The one-dimensional soft-Coulomb model of [H–Li–H]⁺

Four electrons on a continuous line repel by w(r) = 1/√(r² + 0.25), in atomic units. Fixed nuclei of charges 1, 3 and 1 at x = −2.75, 1.25 and 2.75 attract each with v(x) = −1/√((x + 2.75)² + 0.25) − 3/√((x − 1.25)² + 0.25) − 1/√((x − 2.75)² + 0.25). E is the lowest singlet, and E′ the lowest triplet. Nuclear repulsion is not included.

Bounds, including those on v, orbital energies and Onsager's cost, are rounded outwards (lower ones down, upper ones up). Gaps and the percentage recovered come from the printed numbers.

Cutting the line at ±9 with Neumann conditions can only lower E, and v ≥ −0.631 outside. With one, two, three or four electrons out there, their repulsion dropped and the rest bounded as below, the energy is at least −10.819 − 0.631 = −11.450, −9.085 − 2 × 0.631 = −10.347, −5.236 − 3 × 0.631 = −7.129 or −4 × 0.631 = −2.524. So a lower bound for |x| < 9 holds on the whole line, up to −11.450.

At the nuclei, v(−2.75) = −2 − 3/√16.25 − 1/√30.5 = −2.925, v(1.25) = −1/√16.25 − 6 − 1/√2.5 = −6.881 and v(2.75) = −1/√30.5 − 3/√2.5 − 2 = −4.078. Inside the cuts, orbitals 1 to 5 have energies of at least −5.236, −3.323, −2.333, −2.108, −1.528. Dropping w gives E ≥ −2 × 5.236 − 2 × 3.323 = −17.118.

Onsager: w is positive definite, so the four electrons with countercharges 0.6, 1.7 and 0.8 at −2.75, 1.25 and 2.75 have energy ≥ 0, self-terms included. In place of their repulsion, v becomes −0.4/√((x + 2.75)² + 0.25) − 1.3/√((x − 1.25)² + 0.25) − 0.2/√((x − 2.75)² + 0.25), at a cost of ½(4 + 0.6² + 1.7² + 0.8²)w(0) + 1.36w(1.5) + 1.02w(4) + 0.48w(5.5) ≤ 9.091. The new levels inside the cuts give E ≥ −2 × 1.862 − 2 × 0.874 − 9.091 = −14.563, recovering 52% of w's effect (about 4.92).

A preliminary trial state gives E ≤ −12.18. Bazley's inequality w ≥ P[P(w + c)⁻¹P]⁻¹P − c holds for any projection P and shift c > 0. If P keeps the orbital products with energy under the cutoff −12.18 + 6c, all others stay at or above −12.18, and a finite matrix gives the bound. Projected singly, the pairs in the orbitals (1,1,2,2), even or odd under exchange, would trade means for harmonic means:
pair | number | ⟨w⟩ | 1/⟨1/(w + 0.2)⟩ − 0.2
(1,1) even | 1 | 1.435 | 1.295
(1,2) odd | 3 | 0.973 − 0.173 ≈ 0.800 | 0.714
(1,2) even | 1 | 0.973 + 0.173 ≈ 1.146 | 0.953
(2,2) even | 1 | 1.053 | 0.804
First order is about −17.118 + 1.435 + 3 × 0.800 + 1.146 + 1.053 ≈ −11.084. The cutoff −10.98 keeps 131 singlets and gives −12.278. The best trial state's main configurations in the first eight orbitals have these uncertified weights.
orbitals | energy | in that matrix's lowest state | in the best trial state
(1,1,2,4) | −2 × 5.236 − 3.323 − 2.108 = −15.903 | 0.6370 | 0.6287
(1,1,2,3) | −2 × 5.236 − 3.323 − 2.333 = −16.128 | 0.2021 | 0.1997
(1,1,4,4) | −2 × 5.236 − 2 × 2.108 = −14.688 | 0.0342 | 0.0357
(1,1,3,3) | −2 × 5.236 − 2 × 2.333 = −15.138 | 0.0281 | 0.0287
(1,1,4,5) | −2 × 5.236 − 2.108 − 1.528 = −14.108 | 0.0190 | 0.0213
(1,1,2,5) | −2 × 5.236 − 3.323 − 1.528 = −15.323 | 0.0179 | 0.0169
(1,1,3,5) | −2 × 5.236 − 2.333 − 1.528 = −14.333 | 0.0151 | 0.0164
all others | – | 0.0466 | 0.0526

Rayleigh–Ritz with walls at ±9 gives upper bounds, and gaps are relative to w's effect, 4.92.
c | cutoff | Neumann states | lower | upper | gap | time
0.2 | −10.98 | 131 | −12.278 | −12.190 | 1.8% | 0.31 s
0.5 | −9.18 | 344 | −12.239 | −12.197 | 0.85% | 0.50 s
1 | −6.18 | 1345 | −12.217 | −12.201 | 0.33% | 2.9 s
At the fixed cutoff −9.18, c = 0.025 gives −12.262, c = 0.25 gives −12.248, c = 0.5 gives −12.239 and c = 0.55 gives only the omitted states' −9.18 − 6 × 0.55 = −12.48. Altogether −12.217 ≤ E ≤ −12.201.

The same method encloses the other state.
state | bound without w (inside the cuts) | main orbitals and weight | lower | upper | minus E
lowest triplet | −16.128 | (1,1,2,4), 59% | −12.224 | −12.197 | [−0.023, 0.020]

Moving the three nuclei gives:
spacings | nuclear repulsion | that plus E | E′ − E (≥ 0 by Lieb–Mattis)
3, 0.5 | 3w(0.5) + 3w(3) + w(3.5) = 5.5119 | [−8.234, −8.201] | [0.032, 0.099]
3.5, 1 | 3w(1) + 3w(3.5) + w(4.5) = 3.7527 | [−9.144, −9.113] | [0, 0.045]
4, 1.5 | 3w(1.5) + 3w(4) + w(5.5) = 2.8226 | [−9.395, −9.378] | [0, 0.020]
4.5, 2 | 3w(2) + 3w(4.5) + w(6.5) = 2.2712 | [−9.502, −9.461] | [0, 0.041]
5.5, 3 | 3w(3) + 3w(5.5) + w(8.5) = 1.6471 | [−9.535, −9.494] | [0, 0.041]